3 fermions (2 up, 1 down) with Coulomb and harmonic forces in 2D

In the 2D continuum (ħ = 1), 3 fermions (2 up, 1 down) have H = Σ pᵢ²/2 + Σ (−1/rᵢⱼ + 2rᵢⱼ²), with 3 pairs. Bound the lowest energy E at zero total momentum.

Final and intermediate bounds are rounded outwards (lower ones down, upper ones up), with their coefficients rounded in the safe direction. Gaps come from the printed numbers.

1. Hall and Post's identity. At zero total momentum Σ pᵢ² = Σ (pᵢ − pⱼ)²/3, so H is 2/3 of a sum over pairs of h = −∇² − 3/(2r) + 3r². Total spin at least 1/2 makes at least 3·3·1/8 + 3/8 = 3/2 of the 3 pairs triplets on average, and those are odd in r. Odd levels lie higher, so that least number is the worst case.

2. A Coulomb envelope. Positive powers of r are convex in 1/r, so they lie above their tangents, and −∇² − g/r ≥ −g²/(2ℓ + 1)² at angular momentum ℓ.
Touching at r = 0.3, h ≥ −∇² + 0.81 − 1.662/r ≥ 0.81 − 1.662²/1 ≥ −1.953 for even pairs.
Touching at r = 0.86, h ≥ −∇² + 6.6564 − 5.316336/r ≥ 6.6564 − 5.316336²/9 ≥ 3.516 for odd pairs.
So E ≥ (−1.953) + 3.516 ≥ 1.56.

3. Local energies. If φu > 0 and Q = r(h − ε)(φu)/φ ≥ 0, then h ≥ ε at that angular momentum, by Barta's inequality. The polynomial u is the series solution of Q = 0, cut off and rounded down.
Even pairs are lowest at ℓ = 0.
ε = −1.27, φ = exp(−1.6r − 0.43r²): Q = −ru″ − (1 − 3.2r − 1.72r²)u′ + (0.1 + 0.43r − 2.752r² + 2.2604r³)u.
Then u = 1 + 0.1r gives Q ≥ 0.76r − 2.537r² + 1.985r³ + 0.2260r⁴ ≥ r(r − 0.5814)²(2.2477 + 0.2260r), term by term.
ε = −1.12, φ = exp(−2.4r − 0.43r²): Q = −ru″ − (1 − 4.8r − 1.72r²)u′ + (0.9 − 2.92r − 4.128r² + 2.2604r³)u.
Then u = 1 + 0.9r + 0.55r² gives Q ≥ 0.01r + 0.567r² − 1.17r³ − 0.237r⁴ + 1.24r⁵ ≥ r²(r − 0.63)²(1.32 + 1.24r), term by term.
ε = −1.09, φ = exp(−2.7r − 0.43r²): Q = −ru″ − (1 − 5.4r − 1.72r²)u′ + (1.2 − 4.48r − 4.644r² + 2.2604r³)u.
Then u = 1 + 1.2r + 0.86r² + 0.26r³ gives Q ≥ 0.024r² + 0.317r³ − 1.11r⁴ + 0.736r⁵ + 0.587r⁶ ≥ r³(r − 0.480)²(1.299 + 0.587r), term by term.
Odd pairs are lowest at ℓ = 1.
ε = 4.93, φ = r·exp(−0.79r − 0.69r²): Q = −ru″ − (3 − 1.58r − 2.76r²)u′ + (0.87 − 0.0341r − 2.1804r² + 1.0956r³)u.
Then u = 1 + 0.29r gives Q ≥ 0.676r − 1.39r² + 0.463r³ + 0.317r⁴ ≥ r(r − 0.82)²(0.982 + 0.317r), term by term.
ε = 5.04, φ = r·exp(−1.3r − 0.69r²): Q = −ru″ − (3 − 2.6r − 2.76r²)u′ + (2.4 − 1.21r − 3.588r² + 1.0956r³)u.
Then u = 1 + 0.8r + 0.348r² gives Q ≥ 0.006r + 0.2968r² − 0.2750r³ − 0.3722r⁴ + 0.3812r⁵ ≥ r²(r − 0.92)²(0.329 + 0.3812r), term by term.
ε = 5.077, φ = r·exp(−1.6r − 0.69r²): Q = −ru″ − (3 − 3.2r − 2.76r²)u′ + (3.3 − 2.117r − 4.416r² + 1.0956r³)u.
Then u = 1 + 1.1r + 0.6291r² + 0.1595r³ gives Q ≥ 0.0002r + 0.00107r² + 0.43637r³ − 0.58995r⁴ − 0.015111r⁵ + 0.17474r⁶ ≥ r³(r − 1.091)²(0.36617 + 0.17474r), term by term.
The first polynomials give E ≥ (−1.27) + 4.93 = 3.66, and the last E ≥ (−1.09) + 5.077 ≥ 3.98.

4. A trial state. Fill the unit oscillator's orbitals, labelled by right and left circular quanta: (0,0) (1,0) for spin up; (0,0) for spin down. The pair distribution follows from the form factors ⟨a|e^(ik·r)|b⟩, quoted without e^(−x/2), where x = k²/2. Each mode contributes the Laguerre polynomial Lₙ(y) on the diagonal, and the squared modulus (m!/n!)y^(n−m)[Lₘ^(n−m)(y)]² between m < n quanta, with y = x/2. The squared form factors between different orbitals are x/2 for (0,0)(1,0).
The diagonal form factors sum to 3 − x/2, whose square is 9 − 3x + x²/4.
Exchange removes the sum of all squared moduli, 2 + x²/4 (spin up) and 1 (spin down).
Halving the rest, Σ⟨e^(ik·rᵢⱼ)⟩ = (3 − 3x/2)e^(−x). By Fourier transformation, xʲe^(−x) adds to ⟨rˢ⟩ the Gaussian's value times (−s/2)(1 − s/2)…(j − 1 − s/2).
In Σ⟨1/rᵢⱼ⟩ the powers of x count as 1, 1/2 times √(π/2), which gives (3 − 3/4)·√(π/2) ≥ 2.8199.
In Σ⟨rᵢⱼ²⟩ the powers of x count as 1, −1 times 2, which gives (3 + 3/2)·2 = 9.
No particle can lose a quantum, so the centre of mass is in its ground state, and the relative motion has the oscillator energy 1 + 2 = 3, half of it kinetic.

5. The upper bound. Stretching that state by t gives ⟨H⟩ ≤ 3/(2t²) − 2.8199/t + 18t². At t = 0.47, E ≤ 4.77.

Result: 3.98 ≤ E ≤ 4.77. Relative to the trial state's kinetic energy, (3/2)/0.47² ≈ 6.79, the gaps are 47.3% (Coulomb envelope), 16.3% (first polynomial) and 11.6% (last polynomial). The pair's numerical solution, which guided each ε, would give 4.05 (uncertified).

Second case. 3 fermions (2 up, 1 down) have H = Σ pᵢ²/2 + Σ (−1/rᵢⱼ + 8rᵢⱼ²), with 3 pairs.

1. Hall and Post's identity. At zero total momentum Σ pᵢ² = Σ (pᵢ − pⱼ)²/3, so H is 2/3 of a sum over pairs of h = −∇² − 3/(2r) + 12r². Total spin at least 1/2 makes at least 3·3·1/8 + 3/8 = 3/2 of the 3 pairs triplets on average, and those are odd in r.

2. A Coulomb envelope.
Touching at r = 0.26, h ≥ −∇² + 2.4336 − 1.921824/r ≥ 2.4336 − 1.921824²/1 ≥ −1.260 for even pairs.
Touching at r = 0.62, h ≥ −∇² + 13.8384 − 7.219872/r ≥ 13.8384 − 7.219872²/9 ≥ 8.046 for odd pairs.
So E ≥ (−1.260) + 8.046 ≥ 6.78.

3. Local energies.
Even pairs are lowest at ℓ = 0.
ε = 0.5, φ = exp(−2r − 0.86r²): Q = −ru″ − (1 − 4r − 3.44r²)u′ + (0.5 − 1.06r − 6.88r² + 9.0416r³)u.
Then u = 1 + 0.5r gives Q ≥ 1.19r − 5.69r² + 5.60r³ + 4.52r⁴ ≥ r(r − 0.36)²(8.85 + 4.52r), term by term.
ε = 0.97, φ = exp(−2.4r − 1.3r²): Q = −ru″ − (1 − 4.8r − 5.2r²)u′ + (0.9 − 1.53r − 12.48r² + 5.24r³)u.
Then u = 1 + 0.9r + 0.9r² gives Q ≥ 0.273r² + 1.99r³ − 6.52r⁴ + 4.71r⁵ ≥ r²(r − 0.730)²(0.3566 + 4.71r), term by term.
ε = 1.00, φ = exp(−2.4r − 1.3r²): Q = −ru″ − (1 − 4.8r − 5.2r²)u′ + (0.9 − 1.56r − 12.48r² + 5.24r³)u.
Then u = 1 + 0.9r + 0.892r² + 0.018r³ gives Q ≥ 0.002r + 2.168r³ − 6.164r⁴ + 4.449r⁵ + 0.09432r⁶ ≥ 0, as 6.164² ≤ 4·2.168·4.449.
Odd pairs are lowest at ℓ = 1.
ε = 10.9, φ = r·exp(−1.3r − 1.3r²): Q = −ru″ − (3 − 2.6r − 5.2r²)u′ + (2.4 − 2.19r − 6.76r² + 5.24r³)u.
Then u = 1 + 0.8r gives Q ≥ 1.81r − 4.36r² − 0.168r³ + 4.19r⁴ ≥ r(r − 0.603)²(4.885 + 4.19r), term by term.
ε = 11.15, φ = r·exp(−2r − 1.3r²): Q = −ru″ − (3 − 4r − 5.2r²)u′ + (4.5 − 4.75r − 10.4r² + 5.24r³)u.
Then u = 1 + 1.5r + r² gives Q ≥ 2.77r² − 4.71r³ − 2.54r⁴ + 5.24r⁵ ≥ r²(r − 0.733)²(5.141 + 5.24r), term by term.
ε = 11.23, φ = r·exp(−2.5r − 1.3r²): Q = −ru″ − (3 − 5r − 5.2r²)u′ + (6 − 7.08r − 13r² + 5.24r³)u.
Then u = 1 + 2r + 1.865r² + 0.872r³ gives Q ≥ 3.7438r³ − 6.3356r⁴ − 1.5634r⁵ + 4.5692r⁶ ≥ r³(r − 0.804)²(5.783 + 4.5692r), term by term.
The first polynomials give E ≥ 0.5 + 10.9 = 11.4, and the last E ≥ 1.00 + 11.23 = 12.23.

4. A trial state. As in the last case.

5. The upper bound. Stretching that state by t gives ⟨H⟩ ≤ 3/(2t²) − 2.8199/t + 72t². At t = 0.34, E ≤ 13.01.

Result: 12.23 ≤ E ≤ 13.01. Relative to the trial state's kinetic energy, (3/2)/0.34² ≈ 13.0, the gaps are 47.9% (Coulomb envelope), 12.4% (first polynomial) and 6.0% (last polynomial). The pair's numerical solution would give 12.35 (uncertified).